Contact wells on a network of wires

(a) A network has the vertices A, B, wires of lengths AB = 2, and two infinite leads at A. A continuous ψ on it has the energy ∫ψ′² − Σgᵢψ(i)², with g = (1/2, 3/2) at the vertices. Enclose the lowest energy E₀.
(b) As in (a), with g = (3, 3/2).

Bounds are rounded outwards (lower ones down, upper ones up). Gaps and percentages come from the rounded numbers as printed.

(a) At fixed values v on the wells, the least ∫(ψ′² + κ²ψ²) is κv·Mv. A stretch of length L adds coth κL to M's diagonal at both ends and −1/sinh κL between them, and a half-line adds 1. So E₀ ≥ −κ² exactly when κM − diag g ≥ 0, and as no off-diagonal entry is positive it is enough that κ(Mv)ᵢ ≥ gᵢvᵢ for one positive v. Rational e^κ makes M rational.

κ = ln(11/2) gives (coth, 1/sinh) = (14657/14625, 968/14625) for L = 2. With v = (1, 1),
  (367/125) ln(11/2) ≥ 1/2, as (Mv)₁ = 43907/14625 − 968/14625 = 367/125
  (117/125) ln(11/2) ≥ 3/2, as (Mv)₂ = −968/14625 + 14657/14625 = 117/125
so E₀ ≥ −ln²(11/2) > −2.907.

κ = ln(9/2) gives (coth, 1/sinh) = (6577/6545, 648/6545) for L = 2. With v = (1, 14),
  (2119/1309) ln(9/2) ≥ 1/2, as (Mv)₁ = 19667/6545 − 1296/935 = 2119/1309
  (18286/1309) ln(9/2) ≥ 21, as (Mv)₂ = −648/6545 + 13154/935 = 18286/1309
so E₀ ≥ −ln²(9/2) > −2.263.

κ = ln 4 gives (coth, 1/sinh) = (257/255, 32/255) for L = 2. Then v = (0, 1) has Mv = (−32/255, 257/255), and κv·Mv = (257/255) ln 4 < 3/2 = Σgv². So E₀ ≤ −ln²4 < −1.921.

So −2.263 ≤ E₀ ≤ −1.921, a gap of 15% of |E₀|. Numerically (uncertified) E₀ ≈ −2.2444. On the same scale the lower bounds −2.907 and −2.263 miss it by 30% and 0.83%, and the upper by 14%.

(b) κ = ln 5 gives (coth, 1/sinh) = (313/312, 25/312) for L = 2. With v = (1, 2),
  (887/312) ln 5 ≥ 3, as (Mv)₁ = 937/312 − 25/156 = 887/312
  (601/312) ln 5 ≥ 3, as (Mv)₂ = −25/312 + 313/156 = 601/312
so E₀ ≥ −ln²5 > −2.591.

κ = ln(9/2) gives (coth, 1/sinh) = (6577/6545, 648/6545) for L = 2. Then v = (1, 7) has Mv = (15131/6545, 45391/6545), and κv·Mv = (15131/6545 + 45391/935) ln(9/2) < 3 + 147/2 = Σgv². So E₀ ≤ −ln²(9/2) < −2.262.

So −2.591 ≤ E₀ ≤ −2.262, a gap of 14% of |E₀|. Numerically (uncertified) E₀ ≈ −2.2714. On the same scale the lower bound misses it by 14%, and the upper by 0.41%.